Three protons and four neutrons in the 0f7/2 shell with a quadrupole force: bounds on the lowest I = 23/2, T = 1/2 level

Three protons and four neutrons occupy one j = 7/2 orbit, a finite basis of 16 states. In MeV,
H = −n₀ − 0.81 n₁ − 0.47 n₂ − 0.05 n₃ + 0.33 n₄ + 0.52 n₅ + 0.33 n₆ − 0.47 n₇,
where n_J counts the pairs of angular momentum J = 0, …, 7 (isospin 1 for even J, 0 for odd). The pair energies are those of a pure quadrupole–quadrupole attraction, rounded. Bound E, the lowest of the six levels with total spin I = 23/2 and isospin T = 1/2.

Bounds are rounded outwards (lower ones down, upper ones up), and the certificate's collected terms down. Gaps and percentages come from the printed numbers.

⟨H⟩ depends only on the mean n_J ≥ 0, so minimizing it under any conditions that every state obeys bounds E from below. There are 7·6/2 = 21 pairs, so E ≥ 21·(−1) = −21. Written as a sum over pairs, T² fixes Y = n₀ + n₂ + n₄ + n₆ at T(T + 1)/2 + 3·7·5/8 = 27/2. Likewise I² fixes X = 2 n₁ + 6 n₂ + 12 n₃ + 20 n₄ + 30 n₅ + 42 n₆ + 56 n₇ at I(I + 1) + 7·5·j(j + 1) = 575/4 + 2205/4 = 695. These sum rules give −8.32, at n₀ = 146/21, n₆ = 275/42 and n₇ = 15/2.

The square of the rank-k multipole operator (k = 2, …, 7) can't be negative. Recoupled into pairs, it is G_k = 7 + 2 Σ R_k(J) n_J ≥ 0, with R_k(J) = −8(−1)^J{7/2 7/2 J; 7/2 7/2 k} (a 6j symbol). The isovector one (k ≥ 1) is G′_k = 21 + 2 (Σ_(J even) − 3 Σ_(J odd)) R_k(J) n_J ≥ 0. The SO(5) quasi-spin Casimir gives n₀ = [(7 − v)(15 − v)/4 + t(t + 1) − 3/4]/8 at seniority v and reduced isospin t. State counting allows (v, t) = (5, 3/2), (5, 1/2) and (7, 1/2), with n₀ = 1, 5/8 and 0, so n₀ ≤ 1.

Of these 14 inequalities the minimum violates six. Each step imposes the violated one that raises the bound most. Only the closest runners-up are named, and bounds come from the unrounded minima.
1. Imposing n₀ ≤ 1 gives E ≥ −5.96, at n₀ = 1, n₂ = 125/18, n₆ = 50/9 and n₇ = 15/2. In its place, G′₁ (which was −24) would give −5.97, G₇ (which was −6.9) would give −6.02 and G₃ (which was −10) would give −6.31.
2. G′₁ = 21 − (126 n₀ − 354 n₁ + 102 n₂ − 234 n₃ + 46 n₄ − 18 n₅ − 42 n₆ + 294 n₇)/63 is −23.5 there. Imposing G′₁ ≥ 0 gives E ≥ −4.48, at n₀ = 1, n₁ ≈ 1.72, n₂ ≈ 4.37, n₆ ≈ 8.13 and n₇ ≈ 5.78. In its place, G₇ (which was −1.5) would give −5.52.
3. G₃ = 7 − (462 n₀ + 286 n₁ + 22 n₂ − 186 n₃ − 202 n₄ + 6 n₅ + 238 n₆ − 98 n₇)/231 is −3.5 there. Imposing G₃ ≥ 0 gives E ≥ −3.57, at n₁ ≈ 1.72, n₂ ≈ 4.89, n₄ ≈ 1.05, n₆ ≈ 7.55 and n₇ ≈ 5.78. In its place, G′₂ (which was −2.9) would give −4.01.
4. G′₂ = 21 + (210 n₀ − 510 n₁ + 98 n₂ − 30 n₃ − 70 n₄ + 330 n₅ − 70 n₆ − 294 n₇)/105 is −4.7 there. Imposing G′₂ ≥ 0 gives E ≥ −3.50, at n₀ ≈ 0.0491, n₁ ≈ 1.01, n₂ ≈ 5.48, n₃ ≈ 0.867, n₆ ≈ 7.97 and n₇ ≈ 5.62.
5. G₄ = 7 + (1386 n₀ + 506 n₁ − 462 n₂ − 606 n₃ + 154 n₄ + 618 n₅ − 462 n₆ + 98 n₇)/693 is −1.09 there. Imposing G₄ ≥ 0 gives E ≥ −3.39, at n₀ ≈ 0.345, n₁ ≈ 0.979, n₂ ≈ 4.88, n₃ ≈ 0.906, n₄ ≈ 0.408, n₆ ≈ 7.86 and n₇ ≈ 5.62.
Now all 14 hold, and n₀ ≤ 1 is no longer tight. For a certificate, subtract the conditions with rounded multipliers, collect terms, and give all 21 pairs the lowest coefficient:
H ≥ H − 0.1546 G′₁ − 0.344 G₃ − 0.05931 G′₂ − 0.09926 G₄ − 0.7652 (Y − 27/2) − 0.02398 (X − 695)
≥ 19.4013 − 1.0852 n₀ − 1.0852 n₁ − 1.0852 n₂ − 1.0853 n₃ − 1.0853 n₄ − 0.5096 n₅ − 1.0853 n₆ − 1.0854 n₇
≥ 19.4013 − 21·1.0854 ≥ −3.40. The unrounded certificate, which isn't printed, proves the stronger −3.39.
Leaving out one group at a time, the linear program falls to −5.52 without the G′_k, to −4.01 without the odd-rank G_k and to −3.50 without the even-rank G_k, and can spare seniority.

Trial states in this sector bound E from above. The best I = 23/2, T = 1/2 vector in 19 determinants (10 ms), with n_J ≈ 0.61, 0.60, 2.49, 0.81, 3.16, 1.52, 7.25, 4.57, gives E ≤ −0.23. (A state of greatest G₂ does as well, to two decimals.) The best vector's excess of 3.17 MeV over −3.40 comes from the certificate's terms (multiplier times value in the unrounded state), led by 0.344·2.65 for G₃ (29%), 0.5758·1.52 for n₅ (28%), 0.1546·3.74 for G′₁ (18%), 0.09926·4.16 for G₄ (13%) and 0.05931·6.44 for G′₂ (12%).

For O of the form a†a†a† (T1) or a†a†a (T2), the three-body terms of O†O + OO† ≥ 0 cancel, which leaves 37 matrix conditions on the n_J, of size ≤ 8. Step 5 violates 20, above all T2 at rank 3/2 and isospin 1/2. That one implies 94 n₀ − 14 n₁ + 11 n₂ − 28 n₃ + 47 n₄ + 167 n₅ − 37 n₆ − 23 n₇ ≥ 0, where step 5 has −354, and this cut alone gives −2.17. With all 37, a minimum (uncertified) has n_J ≈ 0.83, 0.62, 2.45, 0.88, 2.87, 1.30, 7.34, 4.71.
conditions | E ≥ | gap | time
sum rules | −8.32 | 642% | <1 ms
linear program | −3.39 | 251% | 2 ms
+ T1 | −1.97 | 138% | 30 ms
+ T2 | −0.70 | 37% | 70 ms
Gaps to the upper bound are shares of the 1.26 MeV of binding below 1.03, the mean energy of all T = 1/2 states. So −0.70 ≤ E ≤ −0.23 MeV, with the lower bound from the T2 row, whose own certificate isn't printed.

For 7 nucleons and I = 23/2, each isospin has its own value of Y, and so its own two lower bounds and upper bound:
T | levels | linear program | + T1, T2 | E ≤
1/2 | 6 | −3.39 | −0.70 | −0.23
3/2 | 3 | −2.17 | 0.39 | 1.32
This proves that T = 1/2 lies lowest, by at least 0.62 MeV.